Tangent bounds for a 3D quantum dot with 14 electrons (7 up, 7 down) at coupling 2

In the 3D continuum and in oscillator units, 14 electrons (7 up, 7 down) have H = Σ (pᵢ² + rᵢ²)/2 + Σ 2/rᵢⱼ, with 91 pairs. Bound the lowest energy E.

Final and intermediate bounds are rounded outwards (lower ones down, upper ones up), with their coefficients rounded in the safe direction. Gaps come from the printed bounds.

1. No repulsion. The shells hold 1, 3, 3 up and 1, 3, 3 down, with 18 quanta in all, so E ≥ 18 + 21 = 39.

2. One tangent. 1/r is convex in r², so 1/r ≥ 3/(2d) − r²/(2d³) for any d > 0, which leaves a solvable oscillator. The sum of rᵢⱼ² is the particle number times the sum of squared distances from the centre of mass, so only the relative modes soften, to a frequency Ω. Here Ω² = 1 − 28/d³ and the constant is 273/d. Filling shells, the relative modes give at least (75/2)Ω. At and near the optimized d:
d = 3.36: Ω = √(1 − 28/3.36³) ≥ 0.5117 and E ≥ 3/2 + (75/2)·0.5117 + 273/3.36 ≥ 101.93
d = 4.2: Ω = √(1 − 28/4.2³) ≥ 0.7887 and E ≥ 3/2 + (75/2)·0.7887 + 273/4.2 ≥ 96.07

3. Onsager's smearing. Smear each electron over a ball of radius 0.41R, which can only lower the repulsion, and add an opposite ball of charge 14 and radius R at their centre of mass. The field's energy is positive, a ball's own is 0.6Q²/radius, and the big one's potential at a distance s is at least 14(3R² − s²)/(2R³). So Σ 1/rᵢⱼ ≥ C/R − Σ rᵢⱼ²/(2R³), with C = 1.5·14² − 0.3·14²·0.41² − 0.6·14² − 0.6·14/0.41 ≥ 146.0, where step 2 had 136.5.
R = 3.3: Ω = √(1 − 28/3.3³) ≥ 0.4699 and E ≥ 3/2 + (75/2)·0.4699 + 292/3.3 ≥ 107.60

4. A determinant. Fill the unit oscillator's orbitals, labelled by Cartesian quanta: (0,0,0) (1,0,0) (0,1,0) (0,0,1) (1,1,0) (1,0,1) (0,1,1) for both spins. The pair distribution follows from the form factors ⟨a|e^(ik·r)|b⟩, quoted without e^(−x/2), where x = k²/2. Each mode contributes the Laguerre polynomial Lₙ(y) on the diagonal, and the squared modulus (m!/n!)y^(n−m)[Lₘ^(n−m)(y)]² between m < n quanta, with y half the square of that component of k.
Averaged over directions, the square of the diagonal form factors' sum is 196 − 168x + 47.2x² − 4.8x³ + 4x⁴/21.
Exchange removes the sum of all squared moduli, 7 + 2.2x² − 2x³/35 + x⁴/21 (each spin).
Halving the rest, Σ⟨e^(ik·rᵢⱼ)⟩ = (91 − 84x + 21.4x² − 82x³/35 + x⁴/21)e^(−x). By Fourier transformation, xʲe^(−x) adds to ⟨rˢ⟩ the Gaussian's value times (−s/2)(1 − s/2)…(j − 1 − s/2).
In Σ⟨1/rᵢⱼ⟩ the powers of x count as 1, 1/2, 3/4, 15/8, … times √(2/π), which gives (91 − 42 + 16.05 − 123/28 + 5/16)·√(2/π) ≤ 48.647.
No particle can lose a quantum, so the centre of mass is in its ground state, and the relative motion has the oscillator energy 18 + 39/2 = 75/2, half of it kinetic.

5. The upper bound. Stretching only the relative coordinates by t gives ⟨H⟩ ≤ 3/2 + 75/(4t²) + 75t²/4 + 97.294/t. At t = 1.48, E ≤ 116.87.

Result: 107.60 ≤ E ≤ 116.87. Relative to the trial energy's rise above step 1, 77.87, the gaps are 19.2% (one tangent) and 11.9% (Onsager). The trial state's pairs have an rms distance of 1.48·√(14·(75/2)/91) ≈ 3.55 and a mean 1/r of 0.361, where step 2's tangent at d = 3.36 credits them with 0.280.

The smearing and the same determinant at other couplings, with gaps relative to the upper bound's rise above 39:
Coupling 0.4: 54.920 ≤ 3/2 + (75/2)·√(1 − 5.6/2.57³) + 58.4/2.57 ≤ E ≤ 3/2 + (75/4)(1.12² + 1/1.12²) + 19.4588/1.12 ≤ 57.342, a gap of 13.2%
Coupling 1.2: 82.94 ≤ 3/2 + (75/2)·√(1 − 16.8/3³) + 175.2/3 ≤ E ≤ 3/2 + (75/4)(1.32² + 1/1.32²) + 58.3764/1.32 ≤ 89.16, a gap of 12.4%
Coupling 3: 135.37 ≤ 3/2 + (75/2)·√(1 − 42/3.7³) + 438/3.7 ≤ E ≤ 3/2 + (75/4)(1.65² + 1/1.65²) + 145.941/1.65 ≤ 147.89, a gap of 11.5%
Coupling 5: 184.39 ≤ 3/2 + (75/2)·√(1 − 70/4.25³) + 730/4.25 ≤ E ≤ 3/2 + (75/4)(1.9² + 1/1.9²) + 243.235/1.9 ≤ 202.40, a gap of 11.0%
Coupling 10: 286.37 ≤ 3/2 + (75/2)·√(1 − 140/5.26³) + 1460/5.26 ≤ E ≤ 3/2 + (75/4)(2.4² + 1/2.4²) + 486.47/2.4 ≤ 315.46, a gap of 10.5%

Second case. 14 electrons (7 up, 7 down) have H = Σ (pᵢ² + rᵢ²)/2 + Σ 1/(4rᵢⱼ), with 91 pairs.

1. No repulsion. As in the last case.

2. One tangent. Here Ω² = 1 − 3.5/d³ and the constant is 34.125/d. Filling shells, the relative modes give at least (75/2)Ω. At and near the optimized d:
d = 2.3: Ω = √(1 − 3.5/2.3³) ≥ 0.8440 and E ≥ 3/2 + (75/2)·0.8440 + 34.125/2.3 ≥ 47.986
d = 2.55: Ω = √(1 − 3.5/2.55³) ≥ 0.8882 and E ≥ 3/2 + (75/2)·0.8882 + 34.125/2.55 ≥ 48.189
d = 3.2: Ω = √(1 − 3.5/3.2³) ≥ 0.9450 and E ≥ 3/2 + (75/2)·0.9450 + 34.125/3.2 ≥ 47.601

3. Onsager's smearing. Smear each electron over a ball of radius 0.41R, which can only lower the repulsion, and add an opposite ball of charge 14 and radius R at their centre of mass. The field's energy is positive, a ball's own is 0.6Q²/radius, and the big one's potential at a distance s is at least 14(3R² − s²)/(2R³). So Σ 1/rᵢⱼ ≥ C/R − Σ rᵢⱼ²/(2R³), with C = 1.5·14² − 0.3·14²·0.41² − 0.6·14² − 0.6·14/0.41 ≥ 146.0, where step 2 had 136.5.
R = 2.5: Ω = √(1 − 3.5/2.5³) ≥ 0.8809 and E ≥ 3/2 + (75/2)·0.8809 + 36.5/2.5 ≥ 49.133

4. A determinant. As in the last case.

5. The upper bound. Stretching only the relative coordinates by t gives ⟨H⟩ ≤ 3/2 + 75/(4t²) + 75t²/4 + 12.162/t. At t = 1.08, E ≤ 50.707.

Result: 49.133 ≤ E ≤ 50.707. Relative to the trial energy's rise above step 1, 11.707, the gaps are 21.5% (one tangent) and 13.4% (Onsager). The trial state's pairs have an rms distance of 1.08·√(14·(75/2)/91) ≈ 2.59 and a mean 1/r of 0.495, where step 2's tangent at d = 2.55 credits them with 0.386.

The smearing and the same determinant at other couplings, with gaps relative to the upper bound's rise above 39:
Coupling 0.05: 41.0810 ≤ 3/2 + (75/2)·√(1 − 0.7/2.35³) + 7.3/2.35 ≤ E ≤ 3/2 + (75/4)(1.016² + 1/1.016²) + 2.43235/1.016 ≤ 41.4130, a gap of 13.8%
Coupling 0.15: 45.159 ≤ 3/2 + (75/2)·√(1 − 2.1/2.4³) + 21.9/2.4 ≤ E ≤ 3/2 + (75/4)(1.05² + 1/1.05²) + 7.29705/1.05 ≤ 46.129, a gap of 13.6%
Coupling 0.375: 53.970 ≤ 3/2 + (75/2)·√(1 − 5.25/2.55³) + 54.75/2.55 ≤ E ≤ 3/2 + (75/4)(1.11² + 1/1.11²) + 18.242625/1.11 ≤ 56.255, a gap of 13.2%
Coupling 0.625: 63.244 ≤ 3/2 + (75/2)·√(1 − 8.75/2.7³) + 91.25/2.7 ≤ E ≤ 3/2 + (75/4)(1.18² + 1/1.18²) + 30.404375/1.18 ≤ 66.840, a gap of 12.9%
Coupling 1.25: 84.57 ≤ 3/2 + (75/2)·√(1 − 17.5/3³) + 182.5/3 ≤ E ≤ 3/2 + (75/4)(1.33² + 1/1.33²) + 60.80875/1.33 ≤ 90.99, a gap of 12.3%